Ground-state phase diagram of the hard-core lattice gas on the stuffed kagome lattice

The infinite stuffed kagome lattice consists of the integer points (x, y), of type A where x and y are both even and B elsewhere, with metric R² = x² + xy + y². Each site has an occupation n = 0 or 1, and H = Σ V nᵢnⱼ − Σ μ nᵢ, counting each pair once, with couplings labelled by symmetry class. No two particles may form a pair of class 1.

class | R² | example | pairs per site
1 | 1 | (0,0) to (1,0), A–B | 3/2
1′ | 1 | (1,0) to (0,1), B–B | 3/2
2′ | 3 | (−1,0) to (0,1), B–B | 3/2

Bound the ground-state energy per site, E₀, for all real V₁′, V₂′, μ_A and μ_B.

With spatial averages θ = ⟨n⟩ and P = ⟨nᵢnⱼ⟩, the energy per site is E = −(1/4)μ_A θ_A − (3/4)μ_B θ_B + (3/2)V₁′P₁′ + (3/2)V₂′P₂′. An inequality that holds in every state of a small cluster can be averaged over all the cluster's symmetry images. That makes it a linear constraint on these moments in any configuration, periodic or not. Below, a, b, c, … are the values on a cluster's sites, in order, and brackets give the classes of their pairs.

On the pair a (−1,0), b (0,1) [types BB; in class 2′], L₁ = ⟨a(1−b)⟩ = θ_B − P₂′ ≥ 0.
On the triangle a (1,0), b (−1,1), c (0,1) [types BBB; ac, bc in class 1′; ab in 2′], the integer N = a+b−c has ⟨N⟩ = θ_B and ⟨N²⟩ = 3θ_B − 4P₁′ + 2P₂′, so N(N−1) ≥ 0 gives L₂ = θ_B − 2P₁′ + P₂′ ≥ 0.
On (−1,0), (0,0), (0,1) [types BAB; ab, bc excluded; ac in 2′], (a+b+c−1)(a+b+c−2) ≥ 0 gives L₃ = 1 − θ_A − 2θ_B + P₂′ ≥ 0.
On (0,0), (1,0), (0,1) [types ABB; ab, ac excluded; bc in 1′], (a+b+c−1)(a+b+c−2) ≥ 0 gives L₄ = 1 − θ_A − 2θ_B + P₁′ ≥ 0.
On (1,0), (0,1), (1,1) [types BBB; all pairs in class 1′], (a+b+c−1)(a+b+c−2) ≥ 0 gives L₅ = 1 − 3θ_B + 3P₁′ ≥ 0.
On the centred triangle a (1,−1), b (−1,0), c (0,0), d (0,1) [types BBAB; ac, bc, cd excluded; ab, ad, bd in 2′], N = a+b+c+d has ⟨N⟩ = θ_A + 3θ_B and ⟨N²⟩ = θ_A + 3θ_B + 6P₂′, so (N−1)(N−2) ≥ 0 gives L₆ = 1 − θ_A − 3θ_B + 3P₂′ ≥ 0.
On the rhombus a (0,0), b (1,0), c (−1,1), d (0,1) [types ABBB; ab, ac, ad excluded; bd, cd in 1′; bc in 2′], N = a+b+c+d has ⟨N⟩ = θ_A + 3θ_B and ⟨N²⟩ = θ_A + 3θ_B + 4P₁′ + 2P₂′, so (N−1)(N−2) ≥ 0 gives L₇ = 1 − θ_A − 3θ_B + 2P₁′ + P₂′ ≥ 0.

These, with the obvious θ_A ≥ 0, P₁′ ≥ 0 and P₂′ ≥ 0, enclose a polytope with 10 vertices. As E is linear, its least value at a vertex bounds E₀ from below.

vertex | k with Lₖ = 0 | θ_A | θ_B | P₁′ | P₂′ | E
I | 1, 2, 3, 4, 6, 7 | 1 | 0 | 0 | 0 | −μ_A/4
II | 1, 2, 3, 4 | 0 | 1 | 1 | 1 | (6V₁′ + 6V₂′ − 3μ_B)/4
III | 3, 4, 5, 6, 7 | 0 | 2/3 | 1/3 | 1/3 | (V₁′ + V₂′ − μ_B)/2
IV | 5, 6, 7 | 0 | 1/3 | 0 | 0 | −μ_B/4
V | 1, 2 | 0 | 0 | 0 | 0 | 0
VI | 2, 3, 6 | 0 | 2/3 | 1/2 | 1/3 | (3V₁′ + 2V₂′ − 2μ_B)/4
VII | 2, 6 | 0 | 1/3 | 1/6 | 0 | (V₁′ − μ_B)/4
VIII | 1, 4, 5, 7 | 1/3 | 1/3 | 0 | 1/3 | (6V₂′ − μ_A − 3μ_B)/12
IX | 1, 4, 5 | 0 | 2/3 | 1/3 | 2/3 | (V₁′ + 2V₂′ − μ_B)/2
X | 1, 5 | 0 | 1/3 | 0 | 1/3 | (2V₂′ − μ_B)/4

Periodic structures realize these:
I: particles on type A and vacancies on type B.
II: vacancies on type A and particles on type B.
III: particles only where y ≡ 1 mod 2 (4-site cell).
IV: particles only at (0,1), with periods (2,0), (0,2) (4-site cell).
V: the empty lattice.
VI: particles only at (1,0), (0,1), (1,1), (1,2), with periods (2,0), (−2,4) (8-site cell).
VII: particles only where y ≡ 1 mod 4 (8-site cell).
VIII: particles only where x − y ≡ 0 mod 3 (12-site √3×√3 cell).
IX: particles only at (1,0), (0,1), (2,1), (3,1), (1,2), (1,3), with periods (2,2), (−2,4) (12-site √3×√3 cell).
X: particles only at (0,1), (3,1), (1,2), with periods (2,2), (−2,4) (12-site √3×√3 cell).

As all 10 are realized, the bound is always exact. A realized vertex is a ground state wherever no adjacent vertex (in brackets) is lower, for example:
VIII: 3μ_B ≥ 6V₂′ + 2μ_A (I), 6V₁′ + μ_A ≥ 3μ_B (III), μ_A ≥ 6V₂′ (IV), 6V₁′ + 6V₂′ + μ_A ≥ 3μ_B (IX), μ_A ≥ 0 (X).
IX: 4V₁′ + 2V₂′ ≥ μ_B (II), V₂′ ≤ 0 (III), 3μ_B ≥ 6V₁′ + 6V₂′ + μ_A (VIII), μ_B ≥ 2V₁′ + 2V₂′ (X).
X: V₂′ ≤ 0 (IV), μ_B ≥ 2V₂′ (V), μ_A ≤ 0 (VIII), 2V₁′ + 2V₂′ ≥ μ_B (IX).

The last table starts from the box in which each moment has its own range, and admits the Lₖ by cluster size. It counts the region's vertices and those that a structure realizes. The searches whose results were kept took 0.01 s, with candidate clusters and inequalities already listed.

inequalities | vertices | realized | relative volume
none | 16 | 3 | 79.3
up to 2 sites | 12 | 3 | 39.7
up to 3 sites | 11 | 8 | 1.14
up to 4 sites | 10 | 10 | 1.00